Two-sided bounds on the π ionization energies of 2-chlorothiophene

2-Chlorothiophene, C₄H₃ClS, is the planar ring S–C(Cl)–CH–CH–CH, numbered 1 to 5 in that order, with Cl6 on C2. The ring atoms lie on a circle in the yz plane, with z pointing from its centre to S1 and numbers increasing from +z towards +y, and outside bonds are radial. It has S1–C2 = 1.73, C2–C3 = 1.39, C3–C4 = 1.42, C4–C5 = 1.38, C5–S1 = 1.72, C2–Cl6 = 1.72 and C–H = 1.09 Å. Ĥ is the Coulomb Hamiltonian of 8 π electrons (52 more are frozen) in 6 orbitals: π₁² π₂² π₃² π₄² of Hartree–Fock (RHF) in cc-pVDZ, and the 2 virtual π combinations closest to the STO-3G space. Its rounded integrals define a finite-basis problem, not the continuum one. Energies are in eV, with totals counted from E(RHF) = −1010.219 Eh. The Fock levels are π₁ −15.23, π₂ −13.18 (60% on Cl6), π₃ −9.62 (53% on S1), π₄ −8.88 (32% on C5), π₅ 5.39 (32% on C2) and π₆ 9.28 (39% on C4). Percentages are uncertified weights of orbitals on atoms and, below, of vectors in excitations i → a of the RHF determinant (only the largest are listed).

ψ is the lowest of 105 ¹A′ states (in Cs). Bound the vertical ionization energies I₁ ≤ I₂ ≤ …, counted within each symmetry, to ²A″ states of C₄H₃ClS⁺ in the same orbitals, with trial spaces of up to n + 1 holes and n particles (1h, 2h1p, …) and sharp floors under higher levels. Bounds are rounded outwards. Widths are taken from the printed bounds; other table entries, intermediate steps and diagnostics use unrounded values.

As exceptions, the intervals for I + ε and comparisons between bounds come from the printed numbers. In the tables, the Ritz value θ₁ is an upper bound, and so is rounded up.

A converged Temple bound fixes ψ's energy at −1.2748. Counted from there, Ritz values θ_j are upper bounds on I_j. Let W be the Gram matrix of their residuals, with W₁₁ = σ₁². Let β_m be level m + 1, rounded down after an untimed diagonalization and proved by a Cholesky factorization, so that I_(m+1) ≥ β_m. If θ_m < β_m, the eigenvalues of the m×m matrix θ_j δ_jk − W_jk/√((β_m − θ_j)(β_m − θ_k)) are lower bounds on I₁ to I_m (Lehmann; Temple for m = 1).

²A″ has 210 states, beginning with 91% π₄ hole, 90% π₃ hole, 74% π₂ hole and 58% π₁ hole, and β₁ = 9.32, β₂ = 12.44 and β₃ = 13.93. The bare π₄ hole has θ = 8.875 + 1.275, and 33% of its variance is from 2h1p terms; its largest part is 9.4% π₃² π₄ → π₅². At 3h2p, θ₁ = 8.943, θ₂ = 9.380, W₁₁ = 1.302, W₂₂ = 1.880 and |W₁₂| = 0.07354. Temple gives I₁ ≥ 8.943 − 1.302/(9.32 − 8.943) ≈ 5.4. For m = 2 the diagonal is 8.943 − 1.302/3.497 = 8.57 and 9.380 − 1.880/3.060 = 8.77, and the coupling 0.07354/√(3.497×3.060) = 0.0225, so I₁ ≥ 8.56 and I₂ ≥ 8.76.
space | size | ms | θ₁ | σ₁ | I₁ ≥ (m = 1) | I₁ ≥ (m = 2) | I₁ ≥ (m = 3) | I₂ without β₁ | I₃ without β₂
1h | 4 | 1 | 10.16 | 4.68 | – | −6.96 | – | [0.58, 10.90] | ≤ 14.46
2h1p | 36 | 1 | 9.57 | 3.88 | – | 1.07 | −29.08 | [5.07, 10.31] | [6.16, 13.47]
3h2p | 120 | 2 | 8.95 | 1.14 | 5.49 | 8.56 | 8.68 | [8.93, 9.38] | [11.02, 12.51]
4h3p | 190 | 4 | 8.908 | 0.507 | 8.285 | 8.834 | 8.855 | [9.17, 9.35] | [11.89, 12.47]
At 3h2p, m = 3 is 13 times as tight as Temple.

The best bounds, including those from β, compare with Koopmans' theorem (ε is the Fock level, as rounded) as follows, for the distinct tabulated levels enclosed to within 2 eV:
state | largest part | I | width/I | Koopmans' −ε | I + ε
1 ²A″ | 91% π₄ hole | [8.855, 8.908] | 0.60% | 8.88 | [−0.025, 0.028]
2 ²A″ | 90% π₃ hole | [9.32, 9.35] | 0.32% | 9.62 | [−0.30, −0.27]
3 ²A″ | 74% π₂ hole | [12.44, 12.47] | 0.24% | 13.18 | [−0.74, −0.71]